Ground-state energy of a 6:1 mixture of point ions with Z = 1 and 8 in 2 dimensions

Classical point ions of the species P and Q, with charges Z = 1 and 8, fill a plane in the proportions 6:1. The pair energy is Z_i Z_j/r. A rigid background of charge density −1 neutralizes them, so a formula unit takes the area 14. Bound E₀, the infimum of the energy per formula unit P₆Q over all periodic arrangements, with any cell.

Bounds are rounded outwards (lower ones down, upper ones up). Gaps and other differences come from the printed bounds.

Write 1/r = ∫ exp(−τr²) dτ/√(πτ). Each Gaussian is nonnegative and so is its transform, so it contributes at least the larger of 0 and ½[14π/τ − 70], from the mean density and ΣZ² = 70, before the background removes the first term. They cross at τ = (1/5)π. Integrating gives Onsager's smearing bound, E₀ ≥ −2 × 70 × √(1/5) ≥ −62.61.

Neutral crystals can coexist as thick slabs, and their energies add. The table gives Ewald energies per particle. It has the pure crystals and the best compounds tried (overall or for this composition), whose free parameters are tuned within a range.
formula | structure type | if unmixed | change | value, at most
P | triangular | – | – | −1.9605157
Q | triangular | – | – | −44.3614082
PQ | checkerboard | −23.1609620 | −0.12 | −23.2804918
PQ₂ | snub square | −30.2277774 | −0.082 | −30.3096157
P₂Q | double rows (b/a = 2.2) | −16.0941465 | −0.13 | −16.2203444
P₂Q | centred honeycomb | −16.0941465 | −0.12 | −16.2111417
P₄Q | squares in squares | −10.4406942 | −0.11 | −10.5533366
P₆Q | triangles in triangles | −8.0177861 | −0.11 | −8.1317717
The lowest combination with the right composition is P₆Q, with E ≤ −56.9224. Here P₆Q is p6mm with a = 4.021, Q at (0, 0), P at (0.425, 0.85).

More generally, replace each pair energy by a smooth h_ij(r) that is no larger. If the matrix of Fourier transforms ĥ_ij(k) is positive semidefinite, the sum of h over all pairs and self-pairs is a sum of squares over k, so keeping k = 0 alone gives E₀ ≥ [Σ n_i n_j ∫(h_ij − v_ij)/14 − Σ n_i h_ii(0)]/2, where n = 6, 1 and v_ij is the true pair energy. A semidefinite program takes h_ij as a Gaussian-smoothed pair energy plus a polynomial in r² times a Gaussian, and interval arithmetic verifies it. Its dual is the relaxed optimum, a set of neighbour shells (uncertified, and counted only above 0.02 neighbours) that no crystal need have. The table has the nearest shell of each kind of pair. Gaps are relative to the size of the upper bound.
method | P around P | Q around P | Q around Q | lower bound | gap | seconds (per Gaussian width)
Gaussians | – | – | – | −62.61 | 10% | –
degree 3 | 4.03 at 1.29 | 3.89 at 2.18 | – | −57.128 | 0.36% | 0.4
degree 7 | 3.28 at 1.15 | 1.92 at 2.04 | – | −56.9740 | 0.091% | 0.95
degree 15 | 3.41 at 1.17 | 1.8 at 2.02 | 5.33 at 3.98 | −56.9651 | 0.075% | 1.5
degree 25 | 3.43 at 1.17 | 1.79 at 2.02 | 5.1 at 3.95 | −56.9639 | 0.073% | 3.0
So −56.9639 ≤ E₀ ≤ −56.9224. For comparison, P₆Q has 1 P around P at 1.04, 2 Q around P at 2.08 and 6 Q around Q at 4.02.

Do the species mix? For one species with Z = 1 at density 1, the same method proves an energy ε of at least −1.9605158 per particle. By scaling, a fully separated state, whatever its crystals, has E ≥ Σ n Z^(3/2) ε ≥ −56.1246, and the pure crystals above give E ≤ −56.1245. The combination above is lower, so mixing saves between 0.7978 and 0.8394 per formula unit.